Which solvable potential comes closest to a double Gaussian well?

In the continuum in three dimensions, H = −∇² + V(r) (ħ = 1, mass ½), with V(r) = −15e^(−r²) − 30e^(−4r²). With n radial nodes, bound the levels (n = 0, ℓ = 0), (n = 0, ℓ = 1) and (n = 1, ℓ = 0) by pointwise comparison with solvable potentials. Errors, in brackets, are relative to the binding energy.

Bounds are rounded outwards (lower ones down, upper ones up). Errors and the gap come from the printed numbers.

Let U be V plus the centrifugal term. If U − W ≥ c everywhere, min–max puts each level above c plus W's level, and U − W ≤ c puts it below. Each c is proved in interval arithmetic, for rounded parameters. Only some of the forms tried are listed. On each side the last is the best, leaving aside any that barely improves on a simpler one. Errors are measured from the middle of the node count's interval.

For n = 0, ℓ = 0, U = −15e^(−r²) − 30e^(−4r²), and a validated node count gives −17.248 < E < −17.247.
- The Coulomb form, W = s(s − 1)/r² − b/r, has the level −b²/(2n + 2s)². With s = 1 and b = 6.25: W = −6.25/r and U − W ≥ −13.93, tightest at r ≈ 0.32. Adding −(6.25/2)² ≈ −9.77 gives E ≥ −23.7 (37%).
- The Pöschl–Teller form, W = α²s(s − 1)/sinh²(αr) − α²b(b + 1) sech²(αr), has the level −α²(b − s − 2n)² if b > s + 2n. With α = 1.8, s = 1 and b = 3.21: W = −43.785684 sech²(1.8r) and U − W ≥ −1.534, tightest at r ≈ 1.0. Adding −(1.8·2.21)² ≈ −15.824 gives E ≥ −17.36 (0.65%).
- From below, the search found no gain from moving s away from 1 in the Coulomb form.
- The oscillator form, W = s(s − 1)/r² + b²r², has the level b(4n + 2s + 1). With s = 1 and b = 8.49: W = 72.0801r² and U − W ≤ −40.1, tightest at r ≈ 0.42. Adding 8.49·3 ≈ 25.47 gives E ≤ −14.6 (15%).
- Pöschl–Teller, with α = 1.7, s = 1 and b = 3.54: W = −46.446924 sech²(1.7r) and U − W ≤ 1.596, tightest at r ≈ 0.41. Adding −(1.7·2.54)² ≈ −18.645 gives E ≤ −17.04 (1.2%).
- From above, the search found no gain from moving s away from 1 in the oscillator form.
The gap is 1.9%. This is how far the two best curves lie from U:
r | 0.11 | 0.23 | 0.4 | 0.64 | 0.93
probability inside r | 2% | 15% | 49% | 85% | 98%
Pöschl–Teller, below | 0.245 | 0.090 | 0.055 | 0.204 | 0.020
Pöschl–Teller, above | 0.138 | 0.090 | 0.002 | 0.377 | 1.615

For n = 0, ℓ = 1, U = −15e^(−r²) − 30e^(−4r²) + 2/r², and a validated node count gives −4.556 < E < −4.555.
- Pöschl–Teller, with α = 1.9, s = 2 and b = 3: W = 7.22/sinh²(1.9r) − 43.32 sech²(1.9r) and U − W ≥ −1.098, tightest at r ≈ 0.57. Adding −(1.9·1)² ≈ −3.610 gives E ≥ −4.71 (3.4%).
- Kratzer, with s = 2.8 and b = 25.6: W = 5.04/r² − 25.6/r and U − W ≤ 17.03, tightest at r ≈ 0.78. Adding −(25.6/5.6)² ≈ −20.898 gives E ≤ −3.86 (15%).
- Pöschl–Teller, with α = 1.8, s = 2.01 and b = 3.21: W = 6.577524/sinh²(1.8r) − 43.785684 sech²(1.8r) and U − W ≤ 0.364, tightest at r ≈ 0.53 and 2.2. Adding −(1.8·1.2)² ≈ −4.666 gives E ≤ −4.30 (5.6%).

For n = 1, ℓ = 0, U = −15e^(−r²) − 30e^(−4r²), and a validated node count gives −0.9336 < E < −0.9335.
- Pöschl–Teller, with α = 1.7, s = 0.99 and b = 3.42: W = −0.028611/sinh²(1.7r) − 43.686396 sech²(1.7r) and U − W ≥ −0.7895, tightest at r ≈ 1.2. Adding −(1.7·0.43)² ≈ −0.5344 gives E ≥ −1.324 (42%).
- Pöschl–Teller, with α = 1.7, s = 1 and b = 3.39: W = −43.009269 sech²(1.7r) and U − W ≤ 0.0077, tightest at r ≈ 0.64 and 2.6. Adding −(1.7·0.39)² ≈ −0.4396 gives E ≤ −0.431 (54%).

By these comparisons, the step from (n = 0, ℓ = 1) up to (n = 1, ℓ = 0) is between 2.9 and 4.3, which proves their order.